A static Holstein distortion of the Hubbard model on the two-leg ladder at n = 1

Spin-½ electrons move on an infinite one-dimensional lattice with sites A, B, C and D in each cell. Each cell's bonds, with the far end's cell offset in brackets, are of two types:
  α (legs): A–C, B–D, C–A(1), D–B(1), with t = 1
  β (rungs): A–B, C–D, with t = 0.5
Each site has three bonds.

  H = −Σ_bonds t T_ij + Σ_sites (U/2) q_i²,

with T_ij = Σ_σ (c†_iσ c_jσ + h.c.) and q_i = n_i − 1. Here U = 6. There is n = 1 electron per site, and e is the ground-state energy per site. A static distortion adds u n_i to H on A and D, and subtracts it on B and C, at an elastic cost Ku² per site, with |u| ≤ 4. For which K does the minimum of Φ = e(u) + Ku² provably lie at u ≠ 0, and where?

Bounds on e, Φ and |u| are rounded outwards (lower ones down, upper ones up), and the limits on K down. Gaps come from the printed numbers.

Lower bounds come from Anderson's argument. In a symmetry-averaged state equivalent terms have equal means, so one cell of H − μ Σ q_i has the same mean as any cluster operator h with the same total coefficient for each type of term. That mean is at least the lowest level of h over all particle numbers. All sites are equivalent. At u ≠ 0 only the symmetries that keep the distortion count, so some types split. The coefficients are optimized on the sites A0 C0 D0 A1, and then on A0 B0 C0 D0 A1 B1 C1 D1, there with T_ij and S_i·S_j allowed on further pairs (S_i the spin at i), in 7 s a point. Sites are named by position, so B1 is site B of cell 1. Upper bounds are from matrix-product states of bond dimension up to 56. The gap between the two is given relative to the energy 0.440 that the undistorted trial state gains over uncorrelated sites, filled at random so as to minimize just the on-site terms. These have energy 0.

At u = 0, with sites numbered from 1 as listed, the coefficients on four sites round to
  h = −4(T_12 + T_24)/2 − T_23 + 1.89(q_1² + q_4²)/2 + 10.16 q_2² − 0.05 q_3².
With 0, 1, 2, … electrons the lowest levels are about 12.00, 0.96, −1.75, −2.390, −2.385, −2.390, −1.75, 0.96, 12.00. The proved minimum gives e ≥ −2.3901/4 ≥ −0.598. A separate certificate, not shown, has less rounded coefficients, and its own minimum over all particle numbers gives −0.597.

At u = 2, the coefficients on four sites, at μ = −0.44, round to
  h = −4(T_12 + T_24)/2 − T_23 + 5.57(q_1² + q_4²)/2 + 0.43 q_3² + 6 q_2² + 4.51(q_1 + q_4)/2 + 0.37 q_3 − 3.12 q_2.
The levels are about 10.24, 0.18, −3.147, −3.184, −3.181, −2.32, 0.93, 6.72, 13.76. The proved minimum gives e ≥ −3.1837/4 ≥ −0.796.

The table's other lower bounds, including all those on 8 sites, come from separate certificates that are not shown. Unless stated otherwise, what follows uses the better lower bound in each row.
u | lower bound, 4 sites | lower bound, 8 sites | upper bound | gap
0 | −0.597 | −0.508 | −0.440 | 15%
0.25 | −0.652 | −0.510 | – | –
0.5 | −0.657 | −0.518 | −0.448 | 16%
1 | −0.674 | −0.549 | −0.473 | 17%
1.5 | −0.714 | −0.607 | −0.519 | 20%
2 | −0.796 | −0.702 | −0.598 | 24%
2.5 | −0.930 | −0.848 | −0.756 | 21%
3 | −1.126 | −1.058 | −0.995 | 14%
4 | −1.705 | −1.671 | – | –

The lattice distorts if some trial state has Φ below the lower bound at u = 0:
  u = 0.5: −0.448 is too high
  u = 1: −0.473 is too high
  u = 1.5: (−0.508 + 0.519)/1.5² proves it for K < 0.004
  u = 2: (−0.508 + 0.598)/2² proves it for K < 0.022
  u = 2.5: (−0.508 + 0.756)/2.5² proves it for K < 0.039
  u = 3: (−0.508 + 0.995)/3² proves it for K < 0.054
So u ≠ 0 for every K < 0.054. The bound from four sites would reach K < 0.044. If the trial energy at u = 0 were exact, the limit would be 0.061.

A symmetry reverses u, and e is concave in u since H is linear in it. So between grid points e lies above the chords of the lower bounds. At K = 0.043 the best trial state has Φ ≤ −0.995 + 0.043 × 3² ≤ −0.608.
range of u | slope of the chord | Φ is at least | verdict
0 to 0.25 | −0.008 | −0.509 | excluded
0.25 to 0.5 | −0.032 | −0.508 | excluded
0.5 to 1 | −0.062 | −0.510 | excluded
1 to 1.5 | −0.116 | −0.512 | excluded
1.5 to 2 | −0.19 | −0.530 | excluded
2 to 2.5 | −0.292 | −0.580 | excluded
2.5 to 3 | −0.42 | −0.671 | possible
3 to 4 | −0.613 | −0.983 | possible
Solving for the crossings, and rounding outwards, leaves 2.64 ≤ |u| ≤ 4.

At K = 0.03, u = 3 gives Φ ≤ −0.725, which leaves 2.74 ≤ |u| ≤ 4. At K = 0.09, u = 0 gives Φ ≤ −0.440, which leaves |u| ≤ 1.23. At K = 0.3, u = 0 gives Φ ≤ −0.440, which leaves |u| ≤ 0.52.